Proving Temple's hypothesis for ¹A′, ³A′ and ³A″ in LiH₂³⁺ (isosceles triangle with apex angle 120°, R = 2.5 bohr)

Two electrons move in the continuum around fixed nuclei: Li and H(2) are each a distance R from H(1), at an angle of 120°, where R = 2.5. In atomic units Ĥ = h₁ + h₂ + 1/r₁₂, with h = −∇²/2 − 3/r_Li − 1/r_H(1) − 1/r_H(2). Energies omit the nuclear repulsion, 1/2.5 + 3/2.5 + 3/4.33 ≈ 2.293. The point group is Cs, with Li at (1.32, 0, 0), H(1) at (−1.04, −0.82, 0) and H(2) at (−2.93, 0.82, 0). In each of the sectors ¹A′ (totally symmetric), ³A′ and ³A″ (transforming like z), the levels are E₀ ≤ E₁ ≤ …, with each multiplet counted once. How much repulsion must a bound on E₁ keep for Temple's inequality to bound E₀?

Bounds are rounded outwards (lower ones and ρ down, upper ones up). Gaps and widths come from the printed numbers, and the gaps are rounded up.

For a normalized ψ of K symmetrized correlated Gaussians, λ = ⟨Ĥ⟩ is an upper bound and r = (Ĥ − λ)ψ is the residual. If λ < ρ ≤ E₁, then (Ĥ − E₀)(Ĥ − ρ) ≥ 0, which gives Temple's E₀ ≥ λ − ‖r‖²/(ρ − λ). Even with half its kinetic energy, h is certified to stay above −10.9. So with T the electrons' kinetic energy and any s > 0, Ĥ + c ≥ (T + s)/2 for c = 21.8 + s/2. Dividing the product by Ĥ + c discounts the residual's short wavelengths, and gives the weighted bound E₀ ≥ λ − μ(ρ + c)/(ρ − λ) for a certified μ ≥ 2⟨r|(T + s)⁻¹|r⟩. Both norms are rounded up far enough to cover the rounding of λ.

The states of h below −0.717 are counted by the eigenvalues above 1 of its Birman–Schwinger kernel. Expanding that in 1950 Sturmians, with a bound on the rest, shows that eigenvalue number 22 is at most 0.982, so there are only 21: 15×a′ + 6×a″. Gaussian orbitals |i⟩ approximate those, and 2×a″ + 7×a′ more, marked °, allow for correlation. Bounds on their residuals prove h ≥ Σ eᵢ|i⟩⟨i| − 0.717(1 − P), where P projects on all 30. These are the main ones used below, with their radius about the centre of charge, their mean inverse distance from each kind of centre (which shows where they sit) and their e:

orbital | √⟨r²⟩ | ⟨1/r_Li⟩ | ⟨1/r_H(1)⟩ | ⟨1/r_H(2)⟩ | e
1a′ | 1.43 | 3.00 | 0.40 | 0.23 | −5.138
2a′ | 1.59 | 0.58 | 0.99 | 0.38 | −2.175
3a′ | 2.08 | 0.72 | 0.41 | 0.28 | −1.747
1a″ | 2.05 | 0.76 | 0.40 | 0.24 | −1.732
4a′ | 2.7 | 0.55 | 0.46 | 0.63 | −1.611
5a′ | 2.7 | 0.71 | 0.35 | 0.33 | −1.599
6a′ | 2.6 | 0.47 | 0.72 | 0.55 | −1.397
2a″ | 2.8 | 0.40 | 0.46 | 0.34 | −1.191
3a″ | 3.2 | 0.37 | 0.33 | 0.25 | −1.014
9a′ | 3.3 | 0.40 | 0.34 | 0.43 | −1.008
4a″ | 4.1 | 0.37 | 0.27 | 0.19 | −0.911
5a″ | 3.9 | 0.31 | 0.31 | 0.35 | −0.821
7a″° | 2.2 | 1.30 | 0.41 | 0.24 | −0.523
17a′° | 3.0 | 0.73 | 0.44 | 0.69 | −0.392

Without repulsion a configuration has its bare energy, the sum of its e. A state with an electron outside P is only known to lie above −5.138 − 0.717 = −5.855, a ceiling on every bound from these orbitals. Bazley's projection restores part of the repulsion: by Cauchy–Schwarz, 1/r₁₂ is at least the operator that is (Q r₁₂ Q)⁻¹ on a set Q of configurations and 0 elsewhere, so that replacement lowers every level. A bound is set either by an eigenvalue of the matrix inside Q or by something left outside. Q starts from the lowest two configurations. Each later step adds the lowest one outside if that holds the bound down, and otherwise the one that gains most at that step. The first few give a certificate: with their bare energies D on a diagonal and a rounded matrix M ≥ Q r₁₂ Q, completing squares in D + M⁻¹ − x leaves as many negative ones as there are eigenvalues below x. That is done with the exact M⁻¹ and shown rounded, without terms under 0.0005, and rounding M and x can leave it a little below the table's row for the same configurations. The conclusions use each table's last row, and not these short certificates. Each table also shows how far below λ the two bounds on E₀ fall with that ρ, rounded up.

¹A′ has 22·23/2 (a′⊗a′) + 8·9/2 (a″⊗a″) = 289 configurations. With K = 128 (6.4 s), λ = −8.5466791, ‖r‖² = 0.387, s = 5, c = 24.3 and μ = 1.27×10⁻⁶.

added to Q | its bare energy | ρ set by | ρ | ρ − λ | Temple gap | weighted gap
nothing |  | 1a′ 2a′ | −7.313 | 1.2336791 | 0.314 | 0.0000175
(1a′)² | −5.138 − 5.138 = −10.276 | 1a′ 2a′ | −7.313 | 1.2336791 | 0.314 | 0.0000175
1a′ 2a′ | −5.138 − 2.175 = −7.313 | 1a′ 3a′ | −6.885 | 1.6616791 | 0.233 | 0.0000134
1a′ 3a′ | −5.138 − 1.747 = −6.885 | Q's matrix | −6.861 | 1.6856791 | 0.230 | 0.0000132
1a′ 4a′ | −5.138 − 1.611 = −6.749 | Q's matrix | −6.855 | 1.6916791 | 0.229 | 0.0000131
1a′ 9a′ | −5.138 − 1.008 = −6.146 | Q's matrix | −6.852 | 1.6946791 | 0.229 | 0.0000131
1a′ 17a′° | −5.138 − 0.392 = −5.530 | Q's matrix | −6.849 | 1.6976791 | 0.228 | 0.0000131
all 289 |  | Q's matrix | −6.829 | 1.7176791 | 0.226 | 0.0000130

Dropping the repulsion already gives ρ > λ. For the first three, with x = −6.862:

rows of M | rows of M⁻¹, to four decimals | diagonal of D + M⁻¹ − x
0.730  −0.112  0.005 | 1.3804  0.0689  −0.0003 | −2.0336
−0.112  2.242  −0.092 | 0.0689  0.4504  0.0227 | −0.0006
0.005  −0.092  1.808 | −0.0003  0.0227  0.5543 | 0.5313

The quadratic form is about −2.034(v₁ − 0.034v₂)² + 0.531(v₃ + 0.043v₂)² + 0.0008v₂². Outside Q nothing is below 1a′ 4a′ at −6.749, so E₁ ≥ −6.862, against the table's −6.861.

³A′ has 22·21/2 (a′⊗a′) + 8·7/2 (a″⊗a″) = 259 configurations. With K = 256 (22 s), λ = −6.838154, ‖r‖² = 0.375, s = 5, c = 24.3 and μ = 5.32×10⁻⁶.

added to Q | its bare energy | ρ set by | ρ | ρ − λ | Temple gap | weighted gap
nothing |  | 1a′ 3a′ | −6.885 | −0.046846 | no bound | no bound
1a′ 2a′ | −5.138 − 2.175 = −7.313 | Q's matrix | −6.875 | −0.036846 | no bound | no bound
1a′ 3a′ | −5.138 − 1.747 = −6.885 | 1a′ 4a′ | −6.749 | 0.089154 | 4.21 | 0.001048
1a′ 4a′ | −5.138 − 1.611 = −6.749 | 1a′ 5a′ | −6.737 | 0.101154 | 3.71 | 0.000924
1a′ 5a′ | −5.138 − 1.599 = −6.737 | 1a′ 6a′ | −6.535 | 0.303154 | 1.24 | 0.000312
1a′ 6a′ | −5.138 − 1.397 = −6.535 | Q's matrix | −6.449 | 0.389154 | 0.964 | 0.000245
1a′ 9a′ | −5.138 − 1.008 = −6.146 | Q's matrix | −6.446 | 0.392154 | 0.957 | 0.000243
all 259 |  | Q's matrix | −6.433 | 0.405154 | 0.926 | 0.000235

In this order it takes two configurations to lift ρ above λ. For the first three, with x = −6.414:

rows of M | rows of M⁻¹, to four decimals | diagonal of D + M⁻¹ − x
2.280  −0.089  −0.596 | 0.4636  0.0047  0.0948 | −0.4354
−0.089  1.893  0.341 | 0.0047  0.5397  −0.0625 | 0.0687
−0.596  0.341  2.898 | 0.0948  −0.0625  0.3719 | 0.0369

The quadratic form is about −0.435(v₁ − 0.011v₂ − 0.218v₃)² + 0.0688(v₂ − 0.894v₃)² + 0.0026v₃². Outside Q nothing is below 1a′ 5a′ at −6.737, so E₁ ≥ −6.737.

³A″ has 22·8 (a′⊗a″) = 176 configurations. With K = 256 (35 s), λ = −6.259622, ‖r‖² = 0.387, s = 5, c = 24.3 and μ = 1.34×10⁻⁵.

added to Q | its bare energy | ρ set by | ρ | ρ − λ | Temple gap | weighted gap
nothing |  | 1a′ 2a″ | −6.329 | −0.069378 | no bound | no bound
1a′ 1a″ | −5.138 − 1.732 = −6.870 | Q's matrix | −6.307 | −0.047378 | no bound | no bound
1a′ 2a″ | −5.138 − 1.191 = −6.329 | 1a′ 3a″ | −6.152 | 0.107622 | 3.60 | 0.002260
1a′ 3a″ | −5.138 − 1.014 = −6.152 | 1a′ 4a″ | −6.049 | 0.210622 | 1.84 | 0.001162
1a′ 4a″ | −5.138 − 0.911 = −6.049 | Q's matrix | −5.990 | 0.269622 | 1.44 | 0.000910
1a′ 7a″° | −5.138 − 0.523 = −5.661 | Q's matrix | −5.982 | 0.277622 | 1.40 | 0.000885
1a′ 5a″ | −5.138 − 0.821 = −5.959 | Q's matrix | −5.980 | 0.279622 | 1.39 | 0.000878
all 176 |  | Q's matrix | −5.975 | 0.284622 | 1.36 | 0.000863

In this order it takes two configurations to lift ρ above λ. For the first three, with x = −5.99:

rows of M | rows of M⁻¹, to four decimals | diagonal of D + M⁻¹ − x
1.774  −0.389  0.015 | 0.5793  0.0709  0.0000 | −0.3007
−0.389  3.176  −0.121 | 0.0709  0.3240  0.0122 | −0.0150
0.015  −0.121  3.118 | 0.0000  0.0122  0.3212 | 0.1592

The quadratic form is about −0.301(v₁ − 0.236v₂)² + 0.159(v₃ + 0.077v₂)² + 0.0008v₂². Outside Q nothing is below 1a′ 4a″ at −6.049, so E₁ ≥ −6.049.

Below, E₀ is enclosed by λ and the smallest gap. Separate Ritz calculations bound E₁ from above. The width of E₀'s enclosure is given relative to the ionization energy (the ion's ground energy, from a separate trial function, less this level's upper bound: −5.132 + 8.546 = 3.414 for ¹A′, −5.132 + 6.838 = 1.706 for ³A′, −5.132 + 6.259 = 1.127 for ³A″).

sector | leading configurations of E₀ → E₁ (uncertified) | E₀ | width | E₁ | E₁ − E₀
¹A′ | (1a′)² (96%) → 1a′ 2a′ (88%) | [−8.5466921, −8.5466791] | 0.00038% | [−6.829, −6.811] | [1.717, 1.736]
³A′ | 1a′ 2a′ (93%) → 1a′ 4a′ (38%) | [−6.838389, −6.838154] | 0.014% | [−6.433, −6.421] | [0.405, 0.418]
³A″ | 1a′ 1a″ (86%) → 1a′ 2a″ (80%) | [−6.260485, −6.259622] | 0.077% | [−5.975, −5.946] | [0.284, 0.315]

The second Ritz value of ψ's Gaussians, −6.770 in ¹A′ and −6.419 in ³A′, is above E₁ and would be a false ρ. The lowest triplet is ³A′, as the same methods give ³A″ ≥ −6.260485.